Choosing moments to bound the energy of a seven-site cluster with 14 bonds in the extended Hubbard model

The seven sites have one orbital each, and the 14 bonds are 1–2–…–7, 1–7, 2–6, 2–7, 3–5, 3–6, 4–6, 4–7 and 5–7. The Hamiltonian is H = −t Σ hᵢⱼ + U Σ nᵢ↑nᵢ↓ + V Σ (nᵢ − 1)(nⱼ − 1), where hᵢⱼ = Σσ (c†ᵢσ cⱼσ + h.c.) hops along a bond. Here t = 1, U = 12 and V = 1.5 on the bonds, so energies are in units of t.

E₀ is the lowest energy of this finite lattice model with four electrons. Which of 10 families of constraints raise a lower bound on it most cheaply?

Bounds are rounded outwards (lower ones down, upper ones up), and in the table of candidates, shares between 1.5% and 2% are rounded down. Unless stated otherwise, gaps and percentages come from the printed numbers.

The one-electron levels are −4.201, −1.200, −0.147, 0.780, 1, 1.584 and 2.185, so four free electrons close a shell below a gap of 1.053, at a total of −10.80. With the interaction, the best determinant found, which breaks spin symmetry with |n↑ − n↓| up to 0.80, gives E₀ ≤ −4.1311, and a Lanczos vector of spin 0 over 441 determinants gives E₀ ≤ −5.4995. Their difference, 1.3684, serves as the correlation energy.

A ground state makes the matrix ⟨A†B⟩ positive semidefinite for A, B in any list of operators, and has ⟨A†(Σnᵢ − 4)⟩ = 0, so the least ⟨H⟩ under these conditions is a lower bound. The first list has 1, cᵢσ, nᵢ, nᵢ↑nᵢ↓, cᵢ↑cᵢ↓, the spins Sᵢ and their adjoints. Averaging over spin rotations and the symmetry (4↔5) leaves 123 unknown moments, and the bound is −9.0798. No state has the optimal moments found. They make site 7 empty, single and double with probabilities p₀ = 0.185, p₁ = 0.815 and p₂ = 0.000, for which Cauchy–Schwarz limits √(⟨h₁₇⟩² + ⟨h₂₇⟩² + ⟨h₄₇⟩² + ⟨h₅₇⟩² + ⟨h₆₇⟩²) to √(8p₁)(√p₀ + √p₂) = 1.10, yet they have √(1.095² + 1.428² + 0.041² + 0.041² + 0.786²) = 1.96.

At site 2 the equations of motion are
  [c₂↑, H] = −c₁↑ − c₃↑ − c₆↑ − c₇↑ + 12n₂↓c₂↑ + φc₂↑,
  [n₂↓c₂↑, H] = 12n₂↓c₂↑ + φn₂↓c₂↑ − (n₂↓c₁↑ − S⁻₂c₁↓ + c†₁↓c₂↑c₂↓) − (n₂↓c₃↑ − S⁻₂c₃↓ + c†₃↓c₂↑c₂↓) − (n₂↓c₆↑ − S⁻₂c₆↓ + c†₆↓c₂↑c₂↓) − (n₂↓c₇↑ − S⁻₂c₇↓ + c†₇↓c₂↑c₂↓),
where φ = 1.5(n₁ − 1) + 1.5(n₃ − 1) + 1.5(n₆ − 1) + 1.5(n₇ − 1) is the potential of the other sites.
They suggest some of these 10 candidates, each taken together with adjoints, spin-rotated images and i ↔ j:
- Hubbard operators: nᵢ↓cᵢ↑ on the 7 sites
- bond hops: c†ᵢσ cⱼσ′ on the 14 bonds
- bond pairs: cᵢσ cⱼσ′ on the 14 bonds
- spin-dressed electrons: Sᶻᵢcⱼ↑ + S⁻ᵢcⱼ↓ on the 14 bonds
- charge-dressed electrons: nᵢcⱼ↑ on the 14 bonds
- spin-3/2 operators: S⁺ᵢcⱼ↓ on the 14 bonds
- spin-dressed Hubbard operators: Sᶻᵢ(nⱼ↓ − ½)cⱼ↑ + S⁻ᵢ(nⱼ↑ − ½)cⱼ↓ on the 14 bonds
- distant spin dressings: Sᶻᵢcₖ↑ + S⁻ᵢcₖ↓ on the 7 pairs i, k two bonds apart
- distant charge dressings: nᵢcₖ↑ on the 7 pairs i, k two bonds apart
- three-site density matrices: ρ ⪰ 0 on the 25 connected triples

Each round tries every candidate left. The table gives the share of the remaining gap that it closes, and in brackets the moments that it adds. Of those that close at least 2% and a third of the round's largest share, the best per added moment is kept. A row ends when its family is kept. We stop after six rounds. Figures for sets whose bounds aren't printed use unrounded values.

candidate | round 1 | round 2 | round 3 | round 4 | round 5 | round 6
Hubbard operators | 39% (47)
bond hops | 62% (303) | 54% (282) | 24% (248) | 9% (176) | 5% (149) | 0% (118)
bond pairs | 26% (184) | 17% (163) | 3% (163) | 1% (132) | 3% (132) | 0% (101)
spin-dressed electrons | 0% (322) | 38% (342) | 49% (502) | 73% (574) | 77% (457)
charge-dressed electrons | 28% (293) | 63% (313) | 46% (297)
spin-3/2 operators | 0% (300) | 0% (278) | 0% (278) | 0% (247) | 0% (197) | 1.8% (0)
spin-dressed Hubbard operators | 0% (362) | 20% (342) | 18% (528) | 17% (802) | 28% (882) | 18% (1053)
distant spin dressings | 0% (104) | 28% (133) | 24% (185) | 45% (308)
distant charge dressings | 18% (104) | 67% (133)
three-site density matrices | 58% (1193) | 75% (1146) | 55% (1106) | 57% (927) | 50% (857) | 25% (726)

round | added | moments | largest block | seconds for the kept set | E₀ ≥ | gap/correlation energy
1 | Hubbard operators | 170 | 12 | 0.04 | −7.6711 | 159%
2 | distant charge dressings | 303 | 22 | 0.1 | −6.2258 | 53%
3 | charge-dressed electrons | 600 | 37 | 0.4 | −5.8889 | 28%
4 | distant spin dressings | 908 | 47 | 1.5 | −5.7152 | 16%
5 | spin-dressed electrons | 1365 | 68 | 4.0 | −5.5501 | 3.7%
6 | three-site density matrices | 2091 | 68 | 10 | −5.5374 | 2.8%

The spin-dressed electrons work together with the Hubbard operators: they raise the bound by under 0.001 in round 1, but by 0.823 in round 2. Once the distant charge dressings are in, the gain from three-site density matrices falls from 1.620 to 0.398. Leaving one family out of the final set multiplies its gap by 13 (Hubbard operators), 3.1 (distant charge dressings), 3.4 (charge-dressed electrons), 1.69 (distant spin dressings), 2.9 (spin-dressed electrons) and 1.34 (three-site density matrices).

Here are some uncertified moments of the optima found, beside the symmetry-averaged trial state's. Spin correlations are left out where the energy needn't fix them yet.

moment | round 1 | round 2 | round 6 | trial state
⟨n₁⟩ | 0.394 | 0.416 | 0.381 | 0.376
⟨n₂⟩ | 0.655 | 0.636 | 0.732 | 0.739
⟨n₃⟩ | 0.604 | 0.584 | 0.574 | 0.572
⟨n₄⟩ | 0.531 | 0.529 | 0.509 | 0.507
⟨n₆⟩ | 0.520 | 0.527 | 0.492 | 0.487
⟨n₁↑n₁↓⟩ | 0.0005 | 0.001 | 0.005 | 0.005
⟨n₂↑n₂↓⟩ | 0.009 | 0.006 | 0.014 | 0.014
⟨n₃↑n₃↓⟩ | 0.011 | 0.009 | 0.013 | 0.013
⟨n₄↑n₄↓⟩ | 0.009 | 0.010 | 0.012 | 0.012
⟨n₆↑n₆↓⟩ | 0.017 | 0.016 | 0.015 | 0.015
⟨h₁₂⟩ | 0.814 | 0.835 | 0.844 | 0.849
⟨h₁₇⟩ | 0.863 | 0.801 | 0.810 | 0.813
⟨h₂₃⟩ | 0.426 | 0.433 | 0.049 | 0.035
⟨h₂₆⟩ | 0.703 | 0.557 | 0.460 | 0.443
⟨h₂₇⟩ | 0.741 | 0.617 | 0.840 | 0.851
⟨S₁·S₂⟩ | – | – | −0.105 | −0.108
⟨S₁·S₇⟩ | – | – | −0.124 | −0.131
⟨S₂·S₃⟩ | – | – | −0.077 | −0.082
⟨S₂·S₆⟩ | – | – | −0.023 | −0.020

The mean occupations per one-electron orbital, each rounded on its own, are:

level | round 1 | round 2 | round 6 | trial state
−4.201 | 1.922 | 1.826 | 1.792 | 1.796
−1.200 | 1.272 | 1.277 | 1.438 | 1.443
−0.147 | 0.731 | 0.719 | 0.370 | 0.358
0.780 | 0.036 | 0.053 | 0.128 | 0.122
1.000 | 0.000 | 0.057 | 0.065 | 0.062
1.584 | 0.036 | 0.054 | 0.084 | 0.088
2.185 | 0.004 | 0.014 | 0.124 | 0.131

With the multipliers checked in interval arithmetic, the families kept give −5.5374 ≤ E₀ ≤ −5.4995. For other values of V, here is the bracket with the first list and Hubbard operators, and the share of it that one more family closes.

V | 0 | 3 | 6 | 12
E₀ ≤ | −7.955 | −3.682 | −4.020 | −24.787
E₀ ≥ | −8.985 | −6.795 | −7.889 | −26.280
bond hops | 25% | 60% | 86% | 99%
bond pairs | 8% | 16% | 30% | 80%
spin-dressed electrons | 74% | 22% | 3% | 15%
charge-dressed electrons | 46% | 64% | 87% | 99.8%
spin-3/2 operators | 0% | 0% | 0% | 1%
spin-dressed Hubbard operators | 45% | 9% | 1% | 14%
distant spin dressings | 60% | 16% | 2% | 4%
distant charge dressings | 24% | 67% | 82% | 97%
three-site density matrices | 66% | 76% | 86% | 99.8%